Weighted clusters for the transverse-field Ising ferromagnet on the body-centred cubic lattice, h = 6

Spins 1/2 with Pauli matrices X, Y, Z sit on the infinite body-centred cubic lattice. Its 3D cell has one site (A), and A(1,0,0) is A shifted by (1,0,0) cells. Each cell's four bonds are equivalent, with J = −1: A–A(1,0,0), A–A(0,1,0), A–A(0,0,1), A–A(1,1,1).
H = Σ J ZᵢZⱼ − h Σ Xᵢ counts each bond once, with h = 6. Bound the ground-state energy per site, e.

Bounds are rounded outwards (lower ones down, upper ones up), and a tiny safety margin can shift even round values. Gaps and percentages come from the printed numbers.

Let z be the mean of ⟨ZZ⟩ over the bonds and x that of ⟨X⟩ over the sites. Then e = −4z − 6x. A site's X term anticommutes with its half of its bonds, of norm 4. Their squares add, so e ≥ −√(6² + 4²) ≥ −7.2112.

Any state bounds e from above. These repeat a unit along the given cell vectors, perhaps with commuting or disjoint gates on top, so that interval arithmetic can evaluate them on the infinite lattice.
optimized unit | repeated by | e ≤
one unentangled spin | (1,0,0) (0,1,0) (0,0,1) | −6.25 + 10⁻⁶
one spin with 4 commuting gates exp(−iθSᶻSᶻ), one a bond, in local axes | (1,0,0) (0,1,0) (0,0,1) | −6.2960
one 16-site cluster | (3,2,2) (1,0,−2) (0,2,0) | −6.2726
one 16-site cluster joined by four 4-site gates | (2,2,2) (2,−1,0) (1,2,−1) | −6.2841

For Anderson's cluster bound, spread one cell's total couplings, −4 for z and −6 for x, over the matching terms in a cluster, to make an operator W. Averaged over its symmetry copies, ⟨W⟩ = e in the ground state, so e ≥ λ for its lowest eigenvalue λ. The weights can be tuned, and other terms added with weights that cancel over equivalent places, since neither changes that average. These are six of 43 clusters tried with tuned weights, each the best trade-off of bound and simplicity in its size range, except IV, picked as a weaker contrast:
I, A with four of its eight neighbours: A, A(−1,0,0), A(0,−1,0), A(0,0,−1), A(1,1,1)
II, A with six of its eight neighbours: A, A(0,−1,0), A(0,0,−1), A(1,1,1), A(0,1,0), A(0,0,1), A(−1,−1,−1)
III, A with its eight neighbours: A, A(1,0,0), A(−1,0,0), A(0,1,0), A(0,−1,0), A(0,0,1), A(0,0,−1), A(1,1,1), A(−1,−1,−1)
IV, a bond with eight of its 14 neighbours: A, A(1,0,0), A(−1,0,0), A(2,0,0), A(0,1,0), A(0,0,1), A(1,−1,0), A(1,0,−1), A(−1,−1,−1), A(2,1,1)
V, A with seven of its eight neighbours and three further sites: A, A(−1,0,0), A(0,−1,0), A(0,0,−1), A(1,1,1), A(0,1,0), A(0,0,1), A(−1,−1,−1), A(−1,−1,0), A(−1,0,−1), A(0,1,1)
VI, A with its eight neighbours and four further sites: A, A(−1,0,0), A(1,0,0), A(0,−1,0), A(0,0,−1), A(1,1,1), A(0,1,0), A(0,0,1), A(−1,−1,−1), A(−1,−1,0), A(−1,0,−1), A(0,1,1), A(−2,0,0)

The table has certified lower bounds on e, with the number of free weights in brackets. The gap is from a row's best bound to the best trial state's energy, relative to that energy's magnitude, 6.2960.
cluster | sites | bonds | equal weights | tuned weights | added pair terms | added three-site terms | gap | seconds
I | 5 | 4 | −6.8871 | −6.6004 (1) | none free | none free | 4.8% | 0.1
II | 7 | 6 | −6.8748 | −6.4872 (1) | none free | none free | 3.0% | 0.5
III | 9 | 8 | −6.8853 | −6.4229 (1) | none free | none free | 2.0% | 0.8
IV | 10 | 9 | −6.8335 | −6.4638 (4) | −6.4364 (14) | −6.4358 (39) | 2.2% | 6
V | 11 | 19 | −6.5407 | −6.4170 (9) | −6.3976 (37) | −6.3963 (222)* | 1.6% | 53
VI | 13 | 21 | −6.6053 | −6.3894 (13) | −6.3667 (66)* | not run | 1.1% | 64
A * marks a search that stopped early. On VI, tuned weights close 70% of the gap from −6.6053 and added pair terms 7.3%. The 9 sites of III beat the 10 of IV by 0.0129.

Number the sites of III from 1 to 9. Each row's terms share its weight evenly.
for | terms | equal weight | mean in a ground state of that W | tuned weight
z | 1–2, 1–3, 1–4, 1–5, 1–6, 1–7, 1–8, 1–9 | −4 | 0.489 | −4
x | 1 | −2/3 | 0.477 | −3.7
x | 2, 3, 4, 5, 6, 7, 8, 9 | −16/3 | 0.864 | −2.3
Equal weights let x be 0.477 on site 1 but 0.864 on the equivalent site 2. Tuning gives these two terms the weights −3.7 and −0.29, and both means become 0.839 in a mixture of the tuned W's lowest states. With these rounded weights, interval Cholesky factorization proves W ≥ −6.4230, so e ≥ −6.4230. The table's −6.4229 comes from a separate certificate, with the weights tuned to seven decimals.

The best lower bound is the table's entry for VI with added pair terms, whose certificate isn't printed. So −6.3667 ≤ e ≤ −6.2960, which is 0.0460 to 0.1167 below the unentangled state's −6.25. Quantum Monte Carlo on 1000 sites at temperature 1/10 gives an uncertified −6.3024 ± 0.0023, 91% of the way from the lower bound to the upper.
uncertified mean | optimum of cluster VI | best trial state | difference × coefficient in e
z | 0.3416 | 0.4021 | −0.2420
x | 0.8332 | 0.7813 | 0.3114
The last column adds up to 0.0694, which differs from cluster VI's gap of 0.0707 as its optimum's means are only approximate.

Retuning cluster V, without added terms, at other values of h gives these bounds, beside its uncertified means:
h | e ≥ | z | x
0 | −4.0001 | 1.00 | 0.00
2 | −4.2512 | 0.94 | 0.25
4 | −5.0238 | 0.73 | 0.53
8 | −8.2358 | 0.16 | 0.95
10 | −10.1650 | 0.10 | 0.98
14 | −14.1039 | 0.06 | 0.99
Used as a trial state at another h, the original ground state has energy e + (−x)(h − 6), which can't be below that row's bound. Since e ≤ −6.2960, h = 10 gives x ≤ (−10.1650 + 6.2960)/(−4) ≤ 0.968 and h = 4 gives x ≥ (−5.0238 + 6.2960)/2 ≥ 0.636.